A particle in a convex hexagon

The vertices are A(0, 0), B(2, 0), C(5, 1), D(4, 2), E(2, 2) and F(0, 1). Bound the lowest eigenvalue λ of the continuum −∇² with hard walls.

Bounds are rounded outwards (lower ones down, upper ones up), and mean energies are rounded up. Gaps and errors come from the printed bounds.

Each side has a linear function d that vanishes on it, and a point's distance from it is d/|∇d|.

side | function | length | value at (2, 1) | length/distance
AB | d₁ = y | 2 | 1 | 2
BC | d₂ = 3y + 2 − x | √10 | 3 | 10/3
CD | d₃ = 6 − x − y | √2 | 3 | 2/3
DE | d₄ = 2 − y | 2 | 1 | 2
EF | d₅ = x + 2 − 2y | √5 | 2 | 5/2
FA | d₆ = x | 1 | 2 | 1/2

The area is S = 7, the perimeter P = 11.813, and the last column adds up to Q = 11.000. As d₂ + d₄ + d₅ = 6, the inradius is R ≤ 6/(√10 + 1 + √5) ≤ 0.9378. With j = 2.4048255… the first zero of J₀, the classical inequalities for convex regions give:

name | inequality | bound
Hersch | λ ≥ (π/2R)² | 2.805
Makai | λ ≥ (πP/4S)² | 1.756
Faber–Krahn | λ ≥ πj²/S | 2.595
Pólya–Szegő | λ ≤ j²Q/2S | 4.544
Pólya | λ ≤ (πP/2S)² | 7.027

Next, |∇ψ|² = (1/2)(∂xψ − ∂yψ)² + (1/2)(∂xψ + ∂yψ)². The longest chords in these directions are (3/2)×(1, −1) (between E and (7/2, 1/2)) and 2×(1, 1) (between E and A). On a chord t×v, the squared derivative along v costs at least π²/t², so λ ≥ π²(2/9 + 1/8) ≥ 3.426.

Barta's bound is the infimum of −∇²φ/φ for a positive φ. With φ = d₂ d₃^0.5 d₄^0.3 d₅^0.7 d₆^0.6 that ratio is

0.5/d₃² + 0.21/d₄² + 1.05/d₅² + 0.24/d₆² + 2/(d₂d₃) + 1.8/(d₂d₄) + 9.8/(d₂d₅) + 1.2/(d₂d₆) − 0.3/(d₃d₄) − 0.7/(d₃d₅) + 0.6/(d₃d₆) − 0.84/(d₄d₅) − 0.84/(d₅d₆).

Exact Bernstein coefficients on 21 triangles show it to be at least 2.43. At (2.2, 1.2), where d = (1.2, 3.4, 2.6, 0.8, 1.8, 2.2), it is 2.441. This bound is below Hersch's.

Crouzeix–Raviart elements prove λ₂ ≥ 6.17, so Temple's bound is mean − variance/(6.17 − mean). The trial states are d₁d₂d₃d₄d₅d₆ times a polynomial. The mean energy and variance below belong to the polynomial that is best for Temple, and Rayleigh's upper bound has its own.

degree | terms | mean | variance | Temple | Rayleigh | gap/Rayleigh | time
0 | 1 | 4.424 | 13.6 | no bound | 4.424 | – | 5 ms
1 | 3 | 4.254 | 12.2 | no bound | 4.251 | – | 6 ms
2 | 6 | 4.105 | 9.20 | no bound | 4.029 | – | 8 ms
4 | 15 | 4.328 | 6.011 | 1.064 | 3.979 | 73% | 10 ms
6 | 28 | 4.572 | 4.407 | 1.814 | 3.960 | 54% | 20 ms
8 | 45 | 4.671 | 3.635 | 2.246 | 3.9520 | 43% | 40 ms

Lehmann–Goerisch with 711 quintic finite-element functions gives 3.944964 ≤ λ ≤ 3.944970. Measured from the latter, Temple's error at degree 8 is about 240 times Rayleigh's. At B, with 161.6°, ψ grows as r^1.11, but these polynomials as r².